Energy bounds for the spin-1 Heisenberg chain with bonds from the substitution A → AB, B → ABBB

An infinite chain has spins Sₙ of length 1 (ħ = 1). A bond of type A adds Sₙ·Sₙ₊₁ to H, and one of type B adds −0.5 Sₙ·Sₙ₊₁. The letters are those of the infinite word that A → AB, B → ABBB generates. Bound the ground-state energy per site, e.

Bounds are rounded outwards (lower ones down, upper ones up). Gaps come from the printed bounds.

The word begins ABABBBABABBBABBBABBBABAB. The letter counts transform by [[1, 1], [1, 3]], with leading eigenvalue 2 + √2, so A and B have frequencies (2 − √2)/2 and √2/2. Counting longer words in the substituted ones gives theirs likewise. Share each term equally among the windows of three spins that hold it. H is the sum of the windows' operators, so e is at least the mean of their lowest levels.

bonds | frequency | operator | lowest level
AB | (2 − √2)/2 | 0.5 S₁·S₂ − 0.25 S₂·S₃ | −1.1147
BA | (2 − √2)/2 | −0.25 S₁·S₂ + 0.5 S₂·S₃ | −1.1147
BB | −1 + √2 | −0.25 S₁·S₂ − 0.25 S₂·S₃ | −0.5

So e ≥ −0.8601.

On four spins equal shares give −0.8547. Shares may depend on the word, if they still add up along the chain. These optimized and rounded ones do better:

bonds | frequency | operator | lowest level
ABA | (3 − 2√2)/2 | 0.5 S₁·S₂ − 0.5 S₂·S₃ + 0.5 S₃·S₄ | −2.2294
ABB | (−1 + √2)/2 | 0.5 S₁·S₂ − 0.5 S₂·S₃ | −√7/2 ≈ −1.3229
BAB | (2 − √2)/2 | 0 | 0
BBA | (−1 + √2)/2 | −0.5 S₂·S₃ + 0.5 S₃·S₄ | −√7/2 ≈ −1.3229
BBB | (−1 + √2)/2 | −0.5 S₂·S₃ | −0.5

So e ≥ −0.8428.

On five spins equal shares give −0.8413. These optimized and rounded ones do better:

bonds | frequency | operator | lowest level
ABAB | (3 − 2√2)/2 | 0.1 S₁·S₂ − 0.1 S₂·S₃ + 0.4 S₃·S₄ − 0.1 S₄·S₅ | −1.0559
ABBB | (−1 + √2)/2 | 0 | 0
BABA | (3 − 2√2)/2 | −0.1 S₁·S₂ + 0.4 S₂·S₃ − 0.2 S₃·S₄ + 0.1 S₄·S₅ | −1.1185
BABB | (−1 + √2)/2 | −0.1 S₁·S₂ + 0.5 S₂·S₃ − 0.4 S₃·S₄ − 0.2 S₄·S₅ | −1.5014
BBAB | (−1 + √2)/2 | −0.2 S₁·S₂ − 0.4 S₂·S₃ + 0.5 S₃·S₄ − 0.1 S₄·S₅ | −1.5014
BBBA | (−1 + √2)/2 | −0.1 S₂·S₃ | −0.1

So e ≥ −0.8292.

From above, cut the chain into blocks in symmetrized ground states, so that cut bonds average to zero. For example, open blocks have ground energies −2.000 for A, −0.500 for B, −4.140 for ABA, −2.712 for ABB, −2.646 for BAB and −1.500 for BBB. Optimized cuts give e ≤ −0.689 for blocks of up to 2 spins, −0.739 for 4, −0.765 for 6, −0.776 for 8 and −0.784 for 10. With up to six, the main blocks are ABBBA (44% of the spins), BBABB (36%) and ABA (12%). After 5 substitutions A and B become blocks of 232 and 560 spins that tile the chain with the frequencies of A and B. On them, matrix-product states of bond dimension 16 have energies of at most −188.35 and −454.88, so the mean energy over the mean length gives e ≤ −0.8122.

In the optimized lower bounds below, each window may pass to the next any operator on their common spins, which can beat the shares printed above. A gap is the distance to −0.8122, as a fraction of |e| ≈ 0.8122.

spins | words | equal shares | gap | optimized | gap | time
3 | 3 | −0.8601 | 5.9% | −0.8601 | 5.9% | 0.1 s
4 | 5 | −0.8547 | 5.2% | −0.8425 | 3.7% | 0.4 s
5 | 6 | −0.8413 | 3.6% | −0.828 | 1.9% | 0.8 s
6 | 7 | −0.836 | 2.9% | −0.8188 | 0.81% | 4 s

Hence −0.8188 ≤ e ≤ −0.8122. The lower bound comes from the optimized windows of six spins in this table, by a separate certificate that is not printed.